A massless particle in a power-law potential: local-energy bounds for a nonlocal operator

In the continuum in three dimensions (ħ = c = 1), H = |p| + V(r), where |p| = √(−∇²) and V = r^(3/4). Bound the lowest level E for ℓ = 0, ℓ = 1 and ℓ = 3. Gaps are relative to the kinetic energy.

Bounds are rounded outwards (lower ones down, upper ones up). Gaps come from the printed numbers.

Dividing out r^ℓ turns each sector into the radial problem in D = 3 + 2ℓ dimensions. The kernel of |p| is negative off the diagonal, so Barta's inequality survives: E ≥ inf L, with L = V + (|p|ψ)/ψ, for any positive ψ. Take ψ = z^h Q(z), with z = a²/(a² + r²), h = (D + 1)/2 and a polynomial Q. Since z^h is the Poisson kernel, |p| acts on it by a derivative in a, and further derivatives give |p|z^(h+j) = z^h Tⱼ(z)/a, with T₀ = 2hz − 1 and Tⱼ₊₁ = Tⱼ + [Tⱼ/2 − (1 − z)(hTⱼ + zTⱼ′)]/(h + j). For each number of terms, a is chosen anew and linear programs choose Q, which is rounded to integers, and interval arithmetic proves each infimum. The tables show L at a few radii, the Ritz upper bound from the same functions, and the gap between the two bounds.

For ℓ = 0, D = 3, and the recursion starts with T₀ = −1 + 4z, T₁ = −1/4 − 2z + 6z², T₂ = −1/8 − z/2 − 3z² + 8z³ and T₃ = −5/64 − z/4 − 3z²/4 − 4z³ + 10z⁴.
- a = 1.5 and Q = 1 give L = V + (−2 + 8z)/3 ≥ 1.97, tightest at r ≈ 2.0. This ψ has ⟨|p|⟩ = 1 and ⟨V⟩ ≈ 1.1622.
- a = 1.2 and Q = 21 − 29z + 14z² give L = V + (−155 + 1350z − 2160z² + 1120z³)/(12Q) ≥ 2.099, tightest at r ≈ 2.0.
- a = 1.5 and Q = 14 + 14z − 41z² + 25z³ give L = V + (−917 + 2704z + 12048z² − 27392z³ + 16000z⁴)/(96Q) ≥ 2.107, tightest at r ≈ 0.91 and 2.0.
- a = 1.5 and Q = 1 + 300z − 988z² + 1514z³ − 1156z⁴ + 356z⁵ give L ≥ 2.134, tightest at r ≈ 0.68, 1.3 and 2.7.
- With two terms the search removed under 15% of the error, so no bound is listed.
terms | L(0.25) | L(0.8) | L(1.5) | L(3) | L(8) | lower | upper | gap | lower bound's time
1 | 2.281 | 2.255 | 2.022 | 2.146 | 4.181 | 1.97 | 2.1622 | 21% | 10 ms
3 | 2.288 | 2.112 | 2.127 | 2.246 | 4.240 | 2.099 | 2.1543 | 6.0% | 0.3 s
4 | 2.315 | 2.115 | 2.123 | 2.220 | 4.170 | 2.107 | 2.1476 | 4.4% | 0.3 s
6 | 2.276 | 2.138 | 2.136 | 2.140 | 2.807 | 2.134 | 2.1458 | 1.3% | 0.4 s
With up to eight terms Ritz reaches 2.1458, which leaves a gap of 1.3% of the kinetic energy, itself about 0.920.

For ℓ = 1, D = 5, and the recursion starts with T₀ = −1 + 6z, T₁ = −1/6 − 2z + 8z², T₂ = −1/16 − 3z/8 − 3z² + 10z³ and T₃ = −1/32 − 3z/20 − 3z²/5 − 4z³ + 12z⁴.
- a = 2 and Q = 1 give L = V + (−1 + 6z)/2 ≥ 2.5, tightest at r = 0. This ψ has ⟨|p|⟩ = 5/4 and ⟨V⟩ ≈ 1.5321.
- a = 2 and Q = 2 + z give L = V + (−13 + 60z + 48z²)/(12Q) ≥ 2.6, tightest at r ≈ 2.5.
- a = 1.5 and Q = 5 − 9z + 5z² give L = V + (−61 + 738z − 1392z² + 800z³)/(24Q) ≥ 2.712, tightest at r ≈ 2.6.
- a = 2 and Q = 7 + 27z − 57z² + 32z³ give L = V + (−715 + 366z + 29424z² − 55840z³ + 30720z⁴)/(160Q) ≥ 2.744, tightest at r ≈ 0 and 2.6.
- a = 2 and Q = 1 + 655z − 1990z² + 2847z³ − 2101z⁴ + 653z⁵ give L ≥ 2.757, tightest at r ≈ 1.2 and 2.3.
terms | L(0.4) | L(1) | L(2) | L(5) | L(10) | lower | upper | gap | lower bound's time
1 | 2.89 | 2.90 | 2.68 | 3.26 | 5.24 | 2.5 | 2.783 | 24% | 8 ms
2 | 3.01 | 2.96 | 2.65 | 3.20 | 5.19 | 2.6 | 2.780 | 15% | 0.2 s
3 | 3.368 | 2.723 | 2.748 | 3.255 | 5.229 | 2.712 | 2.7754 | 5.3% | 0.2 s
4 | 2.985 | 2.765 | 2.757 | 3.189 | 5.105 | 2.744 | 2.7705 | 2.2% | 0.3 s
6 | 2.953 | 2.763 | 2.758 | 3.043 | 4.262 | 2.757 | 2.7698 | 1.1% | 0.4 s
With up to eight terms Ritz reaches 2.7698, which leaves a gap of 1.1% of the kinetic energy, itself about 1.19.

For ℓ = 3, D = 9, and the recursion starts with T₀ = −1 + 10z, T₁ = −1/10 − 2z + 12z², T₂ = −1/40 − z/4 − 3z² + 14z³ and T₃ = −1/112 − z/14 − 3z²/7 − 4z³ + 16z⁴.
- a = 2.5 and Q = 1 give L = V + (−2 + 20z)/5 ≥ 3.5, tightest at r ≈ 3.3. This ψ has ⟨|p|⟩ = 9/5 and ⟨V⟩ ≈ 1.8875.
- a = 2.5 and Q = 10 − 17z + 9z² give L = V + (−341 + 5270z − 9240z² + 5040z³)/(100Q) ≥ 3.625, tightest at r ≈ 2.5.
- a = 2.5 and Q = 12 − 13z − 4z² + 8z³ give L = V + (−747 + 10250z − 10320z² − 6160z³ + 8960z⁴)/(175Q) ≥ 3.63, tightest at r ≈ 3.0.
- a = 2.5 and Q = 1 + 2436z − 8846z² + 13511z³ − 9900z⁴ + 2879z⁵ give L ≥ 3.6459, tightest at r ≈ 2.0 and 3.1.
- With two terms the search removed under 15% of the error, so no bound is listed.
terms | L(0.5) | L(1.5) | L(3) | L(6) | L(15) | lower | upper | gap | lower bound's time
1 | 4.04 | 3.90 | 3.52 | 4.03 | 7.33 | 3.5 | 3.688 | 12% | 9 ms
3 | 3.957 | 3.646 | 3.630 | 4.163 | 7.407 | 3.625 | 3.6583 | 2.1% | 0.2 s
4 | 4.027 | 3.636 | 3.631 | 4.135 | 7.388 | 3.63 | 3.6547 | 1.6% | 0.3 s
6 | 3.833 | 3.6487 | 3.6461 | 3.957 | 6.512 | 3.6459 | 3.65328 | 0.47% | 0.6 s
With up to eight terms Ritz reaches 3.65325, which leaves a gap of 0.47% of the kinetic energy, itself about 1.57.

The step from ℓ = 0 to ℓ = 1 is between 0.611 and 0.636.